Exactly solvable pieces for the spin-1 Heisenberg model on the star lattice, J = (1, 1)

Spins 1 sit on the infinite star lattice (3.12²). Its 2D cell has six sites (A1 to A6), and A6(0,−1) is A6 shifted by (0,−1) cells. Each cell's nine bonds form two symmetry classes:
class 1, J₁ = 1: A1–A2, A1–A3, A2–A3, A4–A5, A4–A6, A5–A6 (making triangles)
class 2, J₂ = 1: A1–A6(0,−1), A2–A4, A3–A5(−1,0) (making dimers)
H = Σ J Sᵢ·Sⱼ counts each bond once, with ħ = 1. Bound the ground-state energy per site, e.

Decimal bounds are rounded outwards (lower ones down, upper ones up). Gaps and percentages come from the printed numbers.

Let cₖ be the mean of ⟨S·S⟩ over class k. The classes have 1 and 1/2 bonds per site, so e = c₁ + (1/2)c₂. An operator inequality on a small piece, averaged over its symmetry copies, constrains c₁ and c₂ in any state. Minimizing e under such constraints gives a lower bound. A piece's sites are numbered as listed, and a sum of spins shares its letter with its quantum number.

Single bonds allow −2 ≤ c₁, c₂ ≤ 1, so e ≥ −3, with the optimum c = (−2, −2).

Stars.
(a) On the three-arm star {A1, A2, A3, A6(0,−1)}, K = S₂+S₃+S₄ and T = S₁+K give S₁·K = (1/2)T(T+1) − (1/2)K(K+1) − 1, with minimum −4 at (K, T) = (3, 2) (next −3 at (2, 1), then −2 at (1, 0)). Its bonds 1–2, 1–3 (class 1) and 1–4 (class 2) give 2c₁ + c₂ ≥ −4, which the last optimum's −6 violates.
By (a), e = (1/2)(2c₁ + c₂) ≥ −2, now at c = (−1, −2).

Simplices.
(b) On the triangle {A1, A2, A3}, T = S₁+S₂+S₃ gives S₁·S₂ + S₁·S₃ + S₂·S₃ = (1/2)T(T+1) − 3, with minimum −3 at T = 0 (next −2 at 1, then 0 at 2). Its three bonds of class 1 give 3c₁ ≥ −3, which the last optimum's −3 just meets.
They gain nothing, as c = (−1, −2) still satisfies the one inequality kept for these pieces.

Pieces with weighted inner bonds.
(c) On the tailed triangle {A1, A6(0,−1), A2, A3}, K = S₃+S₄, L = S₂+K and T = S₁+L give 2S₁·L + S₃·S₄ = T(T+1) − L(L+1) + (1/2)K(K+1) − 4, with minimum −7 at (K, L, T) = (1, 2, 1) and (2, 3, 2) (next −6 at (0, 1, 0)). Its bonds 1–3, 1–4, 3–4 (class 1) and 1–2 (class 2), counted with their weights, give 5c₁ + 2c₂ ≥ −7, which the last optimum's −9 violates.
By c₂ ≥ −2 and (c), e = (1/10)c₂ + (1/5)(5c₁ + 2c₂) ≥ −1/5 − 7/5 = −8/5, now at c = (−3/5, −2).

Trial states give upper bounds.
Point the spins in a plane, with A1 at 0°, A2 at 120°, A3 at 240°, A4 at 300°, A5 at 60°, A6 at 180° in every cell. Then c₁ = cos 120° and c₂ = cos 180°, so e ≤ −1.
Put A3, A4 and A6 down and A1, A2 and A5 up in every cell. Then 4 of 6 and 3 of 3 bonds are antiparallel, so c = (−1/3, −1) and e ≤ −5/6 < −0.8333.
On each antiparallel bond, with i up and j down, now apply exp(−2iθ SˣᵢSʸⱼ), and write s = sin θ, u = cos θ. These gates commute, and a partner of spin S shortens a site's mean spin by u^(2S). Summing 2S over a site's partners gives m = 4 (A1, A2, A4, A6) and 6 (A3, A5). With g = uᵐ⁻¹, a gated bond's ⟨S·S⟩ is multiplied by gᵢgⱼ + s(gᵢ + gⱼ), and any other's by u^(2S) for each partner that its ends don't share:
  c₁ = (1/3)u⁴ − (2/3)u⁸ − (2/3)su³ − (2/3)su⁵
  c₂ = −(2/3)u⁶ − (1/3)u¹⁰ − (4/3)su³ − (2/3)su⁵
At s = 0.25, c ≈ (−0.5151, −1.2351) and e ≤ −1.1326.
Or isolate the bonds {A1, A3}, {A2, A4} and {A5, A6}, repeated in every cell. Rotation-averaged ground states make all other bonds vanish. So e ≤ (−3 × 2)/6 = −1.

Each row keeps the pieces above it, except in the last column. Gaps run from the exact fractions above to the −1.1326 of the gated state, relative to its magnitude.
pieces added | inequalities kept for these pieces (the strongest for each left side) | e ≥ | gap | e ≥ from these and single bonds
single bonds | 4 | −3.0000 | 165% | −3.0000
stars | 3 | −2.0000 | 77% | −2.0000
simplices | 1 | −2.0000 | 77% | −2.0000
pieces with weighted inner bonds | 6 | −1.6000 | 41% | −1.6000
The last column also rests on:
  for simplices, e = (1/2)c₂ + (1/3)(3c₁) ≥ −1 − 1 = −2
Of the inequalities kept in all rows together, seven aren't printed above, as no bound in the table needs them.

So −1.6000 ≤ e ≤ −1.1326. The gated state leaves slack 0.7649 in c₂ ≥ −2 and 1.9543 in (c). Multiplied by 1/10 and 1/5, that is 16% and 84% of the gap of 0.4674. With e ≤ −1.1326, the inequalities above force −1.000 ≤ c₁ ≤ −0.132; c₂ ≤ −0.265.

Varying J₂ alone needs no new inequality. The bound is then a broken line:
J₂ | optimal c | e ≥
0 to 4/5 | (−1, −1) | −1 − (1/2)J₂
4/5 to 2 | (−3/5, −2) | −3/5 − J₂